Gap of an XYZ ferromagnet at its factorizing field on the ruby lattice 3.4.6.4

Spins ½ sit on the ruby lattice 3.4.6.4 (each site has 2 hexagon bonds and 2 triangle bonds). H sums a term h over the bonds: P + (1/2)Q on hexagon bonds and (1/2)P + (1/4)Q on triangle bonds, where P projects on 3|↑↑⟩ − 5|↓↓⟩ and Q on the singlet. Bound the least nonzero level Δ in the limit of large tori.

All bounds are rounded outwards (lower ones down, upper ones up). The percentage width comes from the printed bounds.

In Pauli matrices, h = 3/8 − (47/136)XX′ + (13/136)YY′ + (1/8)ZZ′ − (2/17)(Z + Z′) on hexagon bonds and h = 3/16 − (47/272)XX′ + (13/272)YY′ + (1/16)ZZ′ − (1/17)(Z + Z′) on triangle bonds. The two uniform products of |↑⟩ ± (√15/5)|↓⟩ have zero energy, and overlap by 1/4 per site.

Upper bounds. Call one ground state's spin 0 and the orthogonal spin 1. Then h on hexagon bonds gives 01 the energy 47/68 and 11 the energy 2/17, with amplitude 13/68 for 01 ↔ 10 and −√15/17 for 01 ↔ 11; h on triangle bonds gives 01 the energy 47/136 and 11 the energy 1/17, with amplitude 13/136 for 01 ↔ 10 and −√15/34 for 01 ↔ 11. Waves of a few flips become orthogonal to both ground states on large tori. One flip spread evenly over all sites costs 2 × 15/17 + 2 × 15/34 = 45/17. The normalized uniform waves of one flip, two on hexagon bonds and two on triangle bonds have the matrix [[45/17,−2√15/17,−√15/17], [−2√15/17,49/17,0], [−√15/17,0,63/17]], whose lowest level gives Δ ≤ 2.28. The best one-flip Bloch wave found gives Δ ≤ 1.60. Bloch waves of all configurations within 1 move of one flip (18 per cell, 0.05 s) give 1.59, and 99.6% of the best one's weight is on single flips. Allowing up to 4 moves gains nothing in the first 3 digits.

Lower bounds come from H² ≥ γH. In H², products of disjoint bonds are ≥ 0, and adjacent ones obey {h,h′} ≥ −c(h + h′), with c set by the worse parity sector of three spins:
hexagon then hexagon, on ↓↑↑, ↑↓↑, ↑↑↓, ↓↓↓: h + h′ = [[35,−17,0,−30], [−17,34,−17,0], [0,−17,35,−30], [−30,0,−30,100]]/68, {h,h′} = [[612,−595,1189,−2010], [−595,578,−595,1020], [1189,−595,612,−2010], [−2010,1020,−2010,5000]]/4624, c = 0.2424 ≤ 0.243
hexagon then triangle, on ↓↑↑, ↑↓↑, ↑↑↓, ↓↓↓: h + h′ = [[52,−34,0,−30], [−34,51,−17,0], [0,−17,53,−60], [−30,0,−60,150]]/136, {h,h′} = [[612,−595,1189,−2010], [−595,578,−595,1020], [1189,−595,612,−2010], [−2010,1020,−2010,5000]]/9248, c = 0.1730 ≤ 0.173
triangle then triangle, on ↓↑↑, ↑↓↑, ↑↑↓, ↓↓↓: h + h′ = [[35,−17,0,−30], [−17,34,−17,0], [0,−17,35,−30], [−30,0,−30,100]]/136, {h,h′} = [[612,−595,1189,−2010], [−595,578,−595,1020], [1189,−595,612,−2010], [−2010,1020,−2010,5000]]/18496, c = 0.1212 ≤ 0.122
Also (1/2)h ≤ h² ≤ h on hexagon bonds and (1/4)h ≤ h² ≤ (1/2)h on triangle bonds. So the weakest bonds, the triangle ones, are left with γ = 1/4 − 4 × 0.173 − 2 × 0.122 ≈ −0.69, which proves nothing.

Knabe's argument squares the star of bonds at each site, which counts each adjacent pair once and each h² twice. The star of 4 has gap ≥ 0.322. Then the weakest bonds, the hexagon ones, are left with γ = 0.322 + 0.322 − 1 ≈ −0.36, which proves nothing.
The triangles of bonds have gap 69/136. Square each instead, correct the count of h², and pay c for the adjacent pairs left over. Then the weakest bonds, the hexagon ones, are left with γ = 1/2 − 4 × 0.173 − 2 × 0.243 ≈ −0.68, which proves nothing.

A semidefinite program instead splits H² − γH, sharing out its nearby products and each P and Q among clusters so that every cluster's operator is ≥ 0:
clusters added | shapes so far | unknown weights | Δ ≥ | seconds
three connected sites | 4 | 12 | fails (≈ −0.27) | 0.02
a site with its neighbours and all their mutual bonds | 5 | 24 | 0.471 | 0.07
loops of 3, 4 and 6 sites | 7 | 36 | 0.797 | 0.2
all connected sets of 4 | 16 | 113 | 0.797 | 0.2
all connected sets of 5 | 42 | 484 | 1.12 | 1
Without the products of disjoint bonds, the last row would give 0.463.

So 1.12 ≤ Δ ≤ 1.59, a width of 30% of the upper bound.